Local energies of the spin-½ XXZ bond-alternating chain

Each cell n ∈ ℤ has spins aₙ and bₙ of length ½ (ħ = 1), and

H = Σₙ [aˣₙbˣₙ + aʸₙbʸₙ − 0.5 aᶻₙbᶻₙ + 2 (bˣₙaˣₙ₊₁ + bʸₙaʸₙ₊₁) − bᶻₙaᶻₙ₊₁].

Bound the ground-state energy per cell, e, by Barta's inequality with Jastrow functions.

Bounds are rounded outwards (lower ones down, upper ones and ⟨H⟩ up). Gaps come from the printed bounds.

Turning every aₙ by π about z leaves no positive off-diagonal element. The ground state is then nonnegative, so for any ψ > 0, e is an average of the local energy Hψ/ψ per cell over configurations, and at least its minimum. A pattern lists the sites in the order a₁, b₁, a₂, … and repeats.

For ψ = 1 the local energy is −0.375 on ↑↑, −1.125 on ↑↓, −0.75 on ↑↑↑↓, −0.875 on ↑↑↓↓ and −23/24 on ↑↑↓↑↓↓, and a search of all patterns finds nothing lower than −1.125.

For ψ = Πₙ u^(2 aᶻₙbᶻₙ) v^(2 (aᶻₙaᶻₙ₊₁ + bᶻₙbᶻₙ₊₁)) w^(2 bᶻₙaᶻₙ₊₁) t^(2 bᶻₙaᶻₙ₊₂), lowering aᶻₙ and raising bᶻₙ multiplies ψ by v^(−2aᶻₙ₋₁ + 2bᶻₙ₋₁ − 2aᶻₙ₊₁ + 2bᶻₙ₊₁) w^(−2bᶻₙ₋₁ + 2aᶻₙ₊₁) t^(−2bᶻₙ₋₂ + 2aᶻₙ₊₂); lowering bᶻₙ and raising aᶻₙ₊₁, by u^(−2aᶻₙ + 2bᶻₙ₊₁) v^(−2bᶻₙ₋₁ + 2aᶻₙ − 2bᶻₙ₊₁ + 2aᶻₙ₊₂) t^(2bᶻₙ₋₁ − 2aᶻₙ₊₂) (with the values before the move).

pattern | local energy | at u = 7/8, v = 11/12, w = 15/23, t = 21/22
↑↑ | −0.375 | −0.3750
↑↓ | 0.375 − 0.5v⁻⁴w²t² − u²v⁻⁴t² | −0.8875
↑↑↑↓ | −0.5 − 0.25t² | −0.7278
↑↑↓↓ | 0.125 − u⁻²v⁴t⁻² | −0.8871
↑↓↓↑ | −0.125 − 0.5v⁴w⁻²t² | −0.8813
↑↑↑↓↓↓↓↑ | −0.25 − 0.25w⁻²t⁻² | −0.8951

Each piece of the local energy depends on at most eight consecutive spins, so a configuration is a path through overlapping words, and the lowest is a cycle. The table shows a few, including the lowest from a search of them all, the pattern ↑↑↑↓↓↓↓↑, so e ≥ −0.8951.

A matrix-product state of bond dimension 32 gives e ≤ −0.8568. Each row below optimizes one factor for every product of z components of its type and of even degree. Distances count places in the order above. The factors printed above were simplified, so a row of the same type can do better. A gap is the distance to −0.8568 as a fraction of |e| ≈ 0.8568.

products | factors | e ≥ | gap | some lowest patterns | ⟨H⟩ in ψ | time
pairs, distance ≤ 1 | 2 | −0.910 | 6.2% | ↑↓, ↑↑↓↓, ↑↓↓↑ | −0.794 | 0.01 s
pairs, distance ≤ 2 | 4 | −0.910 | 6.2% | ↑↓, ↓↑, ↑↑↓↓ | −0.794 | 0.01 s
pairs, distance ≤ 3 | 6 | −0.879 | 2.6% | ↑↓, ↓↑, ↑↑↓↓ | −0.823 | 0.03 s
pairs, distance ≤ 4 | 8 | −0.879 | 2.6% | ↑↓, ↓↑, ↑↑↓↓ | −0.822 | 0.04 s
pairs, distance ≤ 5 | 10 | −0.879 | 2.6% | ↑↓, ↓↑, ↑↑↓↓ | −0.821 | 0.1 s
pairs, distance ≤ 6 | 12 | −0.879 | 2.6% | ↑↓, ↓↑, ↑↑↓↓ | not computed | 0.3 s
degree ≤ 4, distance ≤ 3 | 8 | −0.877 | 2.4% | ↑↓, ↓↑, ↑↑↓↓ | −0.807 | 0.03 s
degree ≤ 4, distance ≤ 4 | 16 | −0.877 | 2.4% | ↑↓, ↓↑, ↑↑↓↓ | −0.789 | 0.1 s

So local energies and that state give −0.877 ≤ e ≤ −0.8568. The lower bound comes from the optimized factors of the row “degree ≤ 4, distance ≤ 3”, by a separate certificate that is not printed. For comparison, locally translation-invariant density matrices on eight spins give e ≥ −0.8666 (0.3 s), a gap of 0.0098, which is 2.1 times narrower than the 0.0202 of local energies. Altogether, with those density matrices, −0.8666 ≤ e ≤ −0.8568.